Four spin-½ bosons on Haldane's sphere at 2l = 4 with Gaussian repulsion, total spin 0

N = 4 spin-½ bosons share the 5 orbitals of one Landau level on a sphere, a finite shell with l = 2. That is the value 2l = (3/2) N − 2 of Halperin's singlet ν = 2/3 state. With n_m the number of pairs of angular momentum 2l − m (spin triplets for even m, singlets otherwise), and Haldane's pseudopotentials V_m as coefficients,
H = 0.441 n₀ + 0.204 n₁ + 0.103 n₂ + 0.06 n₃ + 0.043 n₄.
These are the rounded values for exp(−r²/2) in the n = 0 Landau level, with r the chord in magnetic lengths ℓ and radius √2. There is no neutralizing background. Bound the lowest energy E with total spin S = 0.

After allowing for any numerical error, bounds are rounded outwards (lower ones down, upper ones up), and the certificate's constant down. Gaps come from the printed numbers.

The 5 numbers n_m ≥ 0 sum to 6, of which S(S + 1)/2 + 3N(N − 2)/8 = 3 are triplets. Spread evenly over the pair states they give 1.388, the mean energy of all 50 states with S = S_z = 0. The best S = 0 vector in 29 occupation states (10 ms) gives E ≤ 0.856. Gaps to the upper bound are given as shares of the 0.532 gained below that mean.

Minimizing ⟨H⟩ over mean n_m, under conditions that every state obeys, bounds E from below. The rank-k density multipole has the square G_k = 4 + 2 Σ R_k(m) n_m ≥ 0, where the 6j symbol in R_k(m) = 5(−1)^m{2 2 4−m; 2 2 k} makes it a polynomial in x = (4 − m)(5 − m)/12 − 1: R₁ = x, R₂ = (12 x² + x − 4)/7. The spin density gives G′_k = 12 + 2 (Σ_triplet − 3 Σ_singlet) R_k n_m ≥ 0.
With G₁ alone, the minimum 0.834 has n₁ = 2.4, n₂ = 3 and n₃ = 0.6, where R₁ ≈ 0, −0.500, −0.833 and G₁ = 0.
Each row gives the bound, and the multipole that its minimum violates most (relative to its constant term), both from unrounded n_m.
conditions | E ≥ | gap | worst multipole | time
G_k, k ≤ 1 | 0.834 | 4.1% | all ≥ 0 | <1 ms
all G_k, G′_k | 0.834 | 4.1% | all ≥ 0 | <1 ms
Onsager's choice, subtracting the potential's own multipole expansion, gives 0.792 (gap 12%).

A rounded certificate for the full linear program subtracts
0.0864 G₁ − 0.0146 (triplets − 3)
from H, leaving the constant −0.3894 and pair energies ≥ 0.2040. So E ≥ 6·0.2040 − 0.3894 ≥ 0.834. The best trial state's excess of 0.022 over that sits, by unrounded values, in n₄ (92%) and n₀ (8%).

In all, 0.834 ≤ E ≤ 0.856.

The mean n_m at each optimum, and the structure factor from all the unrounded n_m (uncertified):
m | x | spread evenly | linear program | best trial
0 | 0.67 | 1.80 | 0 | 0.01
1 | 0 | 2.10 | 2.40 | 2.83
2 | −0.50 | 1.00 | 3.00 | 2.24
3 | −0.83 | 0.90 | 0.60 | 0.17
4 | −1.00 | 0.20 | 0 | 0.74
G_k/4 for k = 1, …, 4, linear program: 0, 0.14, 1.43, 1.14.
Best trial: 0.00, 0.37, 0.76, 1.53.

The same conditions, spin by spin:
S | E ≥ | E ≤
0 | 0.834 | 0.856
1 | 0.819 | 0.972
2 | 0.907 | 1.053
The ground state must have S = 0 or 1. A Zeeman term −B S_z forces S = 2 when B > 0.234, and can't when 0 ≤ B < 0.025.